Envelope bounds from Coulomb and oscillator tangents

(a) A particle in four dimensions has H = −∇² + V with V = −1/(2(r + 1)) − 2/√(r² + 1) (ħ²/2m = 1). E(n, ℓ) is the level with n radial nodes and angular momentum ℓ. Enclose E(0, 0), E(1, 0) and E(2, 1).
(b) As in (a), with V = −1/(2(r + 1)) − 4/√(r² + 1).
(c) As in (a), with V = −1/(2(r + 1)) − 8/√(r² + 1).

Bounds are rounded outwards (lower ones down, upper ones up). Percentage gaps come from the rounded numbers as printed.

(a) Here V′ = 1/(2(r + 1)²) + 2r/(r² + 1)^(3/2), and
  (r²V′)′ = r/(r + 1)³ + 6r²/(r² + 1)^(5/2) ≥ 0
  (V′/r)′ = −(3r + 1)/(2r²(r + 1)³) − 6r/(r² + 1)^(5/2) ≤ 0
So V is convex in −1/r and concave in r². It lies above each tangent A − Z/r, with levels A − Z²/(2n + 2ℓ + 3)², and below each tangent B + ω²r², with levels B + ω(4n + 2ℓ + 4).

E(0, 0). The best Coulomb contact solves r³V′ = 9/2, near r = 2.45. At r = 5/2, Z = r²V′ = 25/98 + 250√29/841 and A = V + rV′ = −2/49 − 16√29/841, so E ≥ −2/49 − 16√29/841 − (25/294 + 250√29/2523)² > −0.526. For the oscillator r³V′ = 8 near 3.78. At r = 4, ω² = V′/(2r) = 1/400 + √17/289 and B = V − rV′/2 = −7/50 − 50√17/289, so E ≤ −7/50 − 50√17/289 + 4√(1/400 + √17/289) < −0.335.

E(1, 0). The best Coulomb contact solves r³V′ = 25/2, near r = 5.52. At r = 6, Z = r²V′ = 18/49 + 432√37/1369 and A = V + rV′ = −1/98 − 2√37/1369, so E ≥ −1/98 − 2√37/1369 − (18/245 + 432√37/6845)² > −0.229. For the oscillator r³V′ = 32 near 13.2. At r = 13, ω² = V′/(2r) = 1/10192 + √170/28900 and B = V − rV′/2 = −41/784 − 509√170/28900, so E ≤ −41/784 − 509√170/28900 + 8√(1/10192 + √170/28900) < −0.094.

E(2, 1). The best Coulomb contact solves r³V′ = 81/2, near r = 16.6. At r = 17, Z = r²V′ = 289/648 + 4913√290/42050 and A = V + rV′ = −1/648 − √290/42050, so E ≥ −1/648 − √290/42050 − (289/5832 + 4913√290/378450)² > −0.076. For the oscillator r³V′ = 98 near 39.6. At r = 40, ω² = V′/(2r) = 1/268960 + √1601/2563201 and B = V − rV′/2 = −61/3362 − 4802√1601/2563201, so E ≤ −61/3362 − 4802√1601/2563201 + 14√(1/268960 + √1601/2563201) < −0.031.

The bounds, and their gap as a share of the state's kinetic energy, are
level | lower | upper | numerical (uncertified) | kinetic energy (uncertified) | gap
E(0, 0) | −0.526 | −0.335 | −0.4715 | 0.316 | 60%
E(1, 0) | −0.229 | −0.094 | −0.1976 | 0.157 | 86%
E(2, 1) | −0.076 | −0.031 | −0.0721 | 0.0669 | 67%

(b) Here V′ = 1/(2(r + 1)²) + 4r/(r² + 1)^(3/2), and
  (r²V′)′ = r/(r + 1)³ + 12r²/(r² + 1)^(5/2) ≥ 0
  (V′/r)′ = −(3r + 1)/(2r²(r + 1)³) − 12r/(r² + 1)^(5/2) ≤ 0
So V is convex in −1/r and concave in r².

E(0, 0). The best Coulomb contact solves r³V′ = 9/2, near r = 1.66. At r = 5/3, Z = r²V′ = 25/128 + 125√34/289 and A = V + rV′ = −9/128 − 27√34/289, so E ≥ −9/128 − 27√34/289 − (25/384 + 125√34/867)² > −1.436. For the oscillator r³V′ = 8 near 2.37. At r = 5/2, ω² = V′/(2r) = 2/245 + 16√29/841 and B = V − rV′/2 = −19/98 − 332√29/841, so E ≤ −19/98 − 332√29/841 + 4√(2/245 + 16√29/841) < −0.989.

E(1, 0). The best Coulomb contact solves r³V′ = 25/2, near r = 3.29. At r = 3, Z = r²V′ = 9/32 + 27√10/25 and A = V + rV′ = −1/32 − √10/25, so E ≥ −1/32 − √10/25 − (9/160 + 27√10/125)² > −0.705. For the oscillator r³V′ = 32 near 7.47. At r = 8, ω² = V′/(2r) = 1/2592 + 2√65/4225 and B = V − rV′/2 = −13/162 − 388√65/4225, so E ≤ −13/162 − 388√65/4225 + 8√(1/2592 + 2√65/4225) < −0.302.

E(2, 1). The best Coulomb contact solves r³V′ = 81/2, near r = 9.33. At r = 9, Z = r²V′ = 81/200 + 729√82/1681 and A = V + rV′ = −1/200 − √82/1681, so E ≥ −1/200 − √82/1681 − (9/200 + 81√82/1681)² > −0.243. For the oscillator r³V′ = 98 near 22.0. At r = 22, ω² = V′/(2r) = 1/46552 + 2√485/235225 and B = V − rV′/2 = −17/529 − 2908√485/235225, so E ≤ −17/529 − 2908√485/235225 + 14√(1/46552 + 2√485/235225) < −0.102.

The bounds, and their gap as a share of the state's kinetic energy, are
level | lower | upper | numerical (uncertified) | kinetic energy (uncertified) | gap
E(0, 0) | −1.436 | −0.989 | −1.2611 | 0.699 | 64%
E(1, 0) | −0.705 | −0.302 | −0.5708 | 0.411 | 98%
E(2, 1) | −0.243 | −0.102 | −0.2250 | 0.198 | 71%

(c) Here V′ = 1/(2(r + 1)²) + 8r/(r² + 1)^(3/2), and
  (r²V′)′ = r/(r + 1)³ + 24r²/(r² + 1)^(5/2) ≥ 0
  (V′/r)′ = −(3r + 1)/(2r²(r + 1)³) − 24r/(r² + 1)^(5/2) ≤ 0
So V is convex in −1/r and concave in r².

E(0, 0). The best Coulomb contact solves r³V′ = 9/2, near r = 1.20. At r = 5/4, Z = r²V′ = 25/162 + 1000√41/1681 and A = V + rV′ = −8/81 − 512√41/1681, so E ≥ −8/81 − 512√41/1681 − (25/486 + 1000√41/5043)² > −3.80. For the oscillator r³V′ = 8 near 1.59. At r = 3/2, ω² = V′/(2r) = 2/75 + 32√13/169 and B = V − rV′/2 = −13/50 − 280√13/169, so E ≤ −13/50 − 280√13/169 + 4√(2/75 + 32√13/169) < −2.86.

E(1, 0). The best Coulomb contact solves r³V′ = 25/2, near r = 2.06. At r = 2, Z = r²V′ = 2/9 + 64√5/25 and A = V + rV′ = −1/18 − 8√5/25, so E ≥ −1/18 − 8√5/25 − (2/45 + 64√5/125)² > −2.19. For the oscillator r³V′ = 32 near 4.17. At r = 4, ω² = V′/(2r) = 1/400 + 4√17/289 and B = V − rV′/2 = −7/50 − 200√17/289, so E ≤ −7/50 − 200√17/289 + 8√(1/400 + 4√17/289) < −1.04.

E(2, 1). The best Coulomb contact solves r³V′ = 81/2, near r = 5.12. At r = 5, Z = r²V′ = 25/72 + 250√26/169 and A = V + rV′ = −1/72 − 2√26/169, so E ≥ −1/72 − 2√26/169 − (25/648 + 250√26/1521)² > −0.85. For the oscillator r³V′ = 98 near 11.8. At r = 12, ω² = V′/(2r) = 1/8112 + 4√145/21025 and B = V − rV′/2 = −19/338 − 1736√145/21025, so E ≤ −19/338 − 1736√145/21025 + 14√(1/8112 + 4√145/21025) < −0.36.

The bounds, and their gap as a share of the state's kinetic energy, are
level | lower | upper | numerical (uncertified) | kinetic energy (uncertified) | gap
E(0, 0) | −3.80 | −2.86 | −3.325 | 1.43 | 66%
E(1, 0) | −2.19 | −1.04 | −1.683 | 1.05 | 110%
E(2, 1) | −0.85 | −0.36 | −0.738 | 0.595 | 82%